Quantum Max Cut on a 4-regular graph with 12 vertices and 24 edges

On 12 qubits, hᵢⱼ = (1 − SWAPᵢⱼ)/2 projects on a singlet. Bound the top eigenvalue λ of Σ hᵢⱼ over the 24 edges 1–2, 1–3, 1–5, 1–12, 2–3, 2–6, 2–11, 3–4, 3–10, 4–5, 4–6, 4–9, 5–6, 5–8, 6–7, 7–8, 7–9, 7–11, 8–9, 8–12, 9–10, 10–11, 10–12, 11–12.

Bounds are rounded outwards (lower ones down, upper ones up). Percentages come from the printed bounds, and the share of λ that the matching achieves is rounded down.

Any state's score bounds λ from below. A maximum cut, {1,4,6,8,10,11} | {2,3,5,7,9,12}, misses 2–3, 4–6, 7–9, 10–11, and scores 20/2 as a product state. Singlets on the matching 1–12, 2–11, 3–10, 4–9, 5–8, 6–7 leave 1/4 on the other edges, and score 6 + 18/4 = 10.5.

From above, a star of d edges has Σh ≤ (d+1)/2, so the positive parts of 2⟨h⟩ − 1 form a fractional matching. Its dual, yᵢ + yⱼ ≥ 1 with y = 1/2 on every vertex, gives λ ≤ (24 + 6)/2 = 15.

Squares of Hermitian operators are nonnegative, and expand by h² = h and {hᵢⱼ, hᵢₖ} = (hᵢⱼ + hᵢₖ − hⱼₖ)/2. Images are under the 48 symmetries generated by (1 2)(5 6)(7 8)(11 12), (1 2)(4 10)(5 11)(6 12)(7 8), (1 3 2)(4 6 5)(7 8 9)(10 11 12) and (1 5)(2 4)(3 6)(7 10)(8 12)(9 11).
  (6 − 2(h₁,₂ + h₁,₃) − 3(h₁,₅ + h₁,₁₂))² = 36 − 12(h₁,₂ + h₁,₃) − 16.5(h₁,₅ + h₁,₁₂) − 2h₂,₃ − 3(h₂,₅ + h₂,₁₂ + h₃,₅ + h₃,₁₂) − 4.5h₅,₁₂, weight 6, 12 images
  (3 − 2(h₁,₂ + h₁,₃ + h₂,₃))² = 9 − 6(h₁,₂ + h₁,₃ + h₂,₃), weight 7, 4 images
The weighted sum is ≥ 0, with constant 12×6×36 + 4×7×9 = 2844. Dropping non-edges, each coefficient of −h should reach 198:
  12 edges like 1–2: 2×6×12 + 6×2 + 7×6 = 198
  12 edges like 1–5: 2×6×16.5 = 198
So λ ≤ 2844/198 < 14.3637.

Diagonalization certifies 13.3682 ≤ λ ≤ 13.3683. Measured from the lower end, the stars are 12% off and these squares 7.4%. At level k of a hierarchy, a semidefinite program finds the best sum of squares of degree-k polynomials in Paulis or swaps:
  Pauli level 1 (5 moments): λ ≤ 19.5001, 46% off
  swap level 1 (59 moments): λ ≤ 13.6184, 1.9% off
  Pauli level 2 (59 moments, 0.1 s): λ ≤ 13.4552, 0.65% off

Uncertified ⟨h⟩ at swap level 1 (in brackets, the top eigenstate), for one edge of each symmetry class: 0.47 (0.43) on 1–2, 0.67 (0.68) on 1–5.

Total spin 6 scores 0. For each lower total spin S, the top eigenvalue, and its bound from swap level 1 with ⟨hS²⟩ = S(S+1)⟨h⟩ imposed:
  S = 5, irrep [11,1], dimension 12 − 1 = 11: 3.5; bound 3.706
  S = 4, irrep [10,2], dimension 66 − 12 = 54: 6.578; bound 7.092
  S = 3, irrep [9,3], dimension 220 − 66 = 154: 9.300; bound 9.729
  S = 2, irrep [8,4], dimension 495 − 220 = 275: 11.115; bound 11.676
  S = 1, irrep [7,5], dimension 792 − 495 = 297: 12.477; bound 12.973
  S = 0, irrep [6,6], dimension 924 − 792 = 132: 13.368; bound 13.619
Only S = 0 has a bound reaching λ.

By the printed squares alone, the matching achieves 10.5/14.3637 ≥ 73.1% of λ.